Three qubits, and one mode with transverse coupling

With Pauli matrices X, Y, Z and an untruncated oscillator a, in units of a's quantum,
H = Z₁ + Z₂ + 2Z₃ + a†a + 0.4(X₁ − X₂ + X₃)(a + a†).
Bound the ground energy E from below, by sums of squares and by constraints on the ground state's moments.

Bounds are rounded outwards (lower ones down, upper ones up). Gaps and percentages come from the printed numbers.

H is real and commutes with Z₁Z₂Z₃(−1)^(a†a). A Ritz state with up to 10 quanta gives E ≤ −4.17575364, which is S ≈ 0.176 below the uncoupled level at −4.000. Dropping the square A†A with A = 0.4(X₁ − X₂ + X₃) + a leaves −0.48 + Z₁ + Z₂ + 2Z₃ + 0.32(X₁X₂ − X₁X₃ + X₂X₃), so E ≥ −4.5471, a gap of 2.1 S.

Any other squares A†A may be dropped too, if what remains acts on the qubits alone. Letting A combine a, a† and qubit operators of the same symmetry gives −4.1802, closing 99% of that gap. Further terms in A, the best pair first, with the runners-up in brackets:
X₁X₃a and X₁X₃a†: −4.175791, 99.99% closed (in their place, the pair with X₂X₃a would reach about −4.175791 and that with X₁X₂a −4.175997).

Pruned and rounded, such a certificate is H = R + Σ Qᵢⱼvᵢ†vⱼ, with Q positive semidefinite and given by its lower triangle:
v = (X₁, iY₁, X₂, iY₂, X₃, iY₃, a, a†),
Q = [0.294; −0.254, 0.241; −0.157, 0.13, 0.294; 0.13, −0.128, −0.254, 0.241; 0.185, −0.167, −0.185, 0.167, 0.43; −0.171, 0.166, 0.171, −0.166, −0.413, 0.406; 0.278, −0.135, −0.278, 0.135, 0.243, −0.165, 0.878; 0.122, −0.135, −0.122, 0.135, 0.157, −0.165, 0, 0.122].
Expanding reproduces H's terms with oscillators, here up to adjoints:
X₁a: 0.278 + 0.122 = 0.4
X₂a: −0.278 − 0.122 = −0.4
X₃a: 0.243 + 0.157 = 0.4
a†a: 0.878 + 0.122 = 1
iY₁a: 0.135 − 0.135 = 0
iY₂a: −0.135 + 0.135 = 0
iY₃a: 0.165 − 0.165 = 0
What remains is R = −2.028 + 0.492(Z₁ + Z₂) + 1.174Z₃ + 0.314X₁X₂ + 0.256Y₁Y₂ − 0.37(X₁X₃ − X₂X₃) − 0.332(Y₁Y₃ − Y₂Y₃), whose lowest eigenvalue gives E ≥ −4.193. This short version closes 95% of the first gap.

Allowing every A that is linear in the oscillator is the same as minimizing ⟨H⟩ over moments of degree 2 with all ⟨A†A⟩ ≥ 0, and gives −4.17575366. An eigenstate also has ⟨[H, O]⟩ = 0.
A ground state has ⟨O†[H, O]⟩ ≥ 0 as well, since O cannot lower its energy. One case limits the fourth moment:
O = a²: ⟨0.8(X₁a†²a − X₂a†²a + X₃a†²a) + 2a†²a²⟩ ≤ 0.

In the table O runs over the products whose commutator fits the degree, and ⟨Oᵢ†[H, Oⱼ]⟩ is a positive matrix. A row keeps the bound from a subset of its constraints if that came out higher.
constraints | moments | lower bound | gap/S | time
degree 2: squares | 103 | −4.17575366* | 1.1e-7 | 20 ms
and [H, O] | 103 | −4.17575365* | 5.7e-8 | 30 ms
and O†[H, O] | 103 | −4.17575365* | 5.7e-8 | 0.1 s
degree 4: squares alone | 251 | −4.17575366 | 1.1e-7 | 0.1 s
and O†[H, O] for O = a² | 251 | −4.17575366* | 1.1e-7 | 0.1 s
and [H, O] | 251 | −4.17575365* | 5.7e-8 | 0.1 s
and O†[H, O] | 251 | −4.17575365* | 5.7e-8 | 2 s
*Proved, but the solver was too inaccurate to tell whether these constraints give more.
The solver's residuals are bounded with the ground state's ‖aᵏψ‖ ≤ 1.2ᵏ, which follows from taking those powers for O. Maximizing ⟨H⟩ under the last row's constraints gives E ≤ −4.1757533 with no trial state.

With ⟨H⟩ held below the Ritz bound, the sixth row encloses these moments of the equal mixture of ground states:
moment | first row's optimum (uncertified) | proved
⟨Z₁⟩ | −0.939 | [−0.9387, −0.9386]
⟨Z₂⟩ | −0.939 | [−0.9387, −0.9386]
⟨Z₃⟩ | −0.977 | [−0.9768, −0.9767]
⟨X₁a⟩ | −0.218 | [−0.2176, −0.2175]
⟨X₂a⟩ | 0.218 | [0.2175, 0.2176]
⟨X₃a⟩ | −0.137 | [−0.1375, −0.1374]
⟨a²⟩ | 0.229 | [0.2290, 0.2291]
⟨a†a⟩ | 0.113 | [0.1132, 0.1133]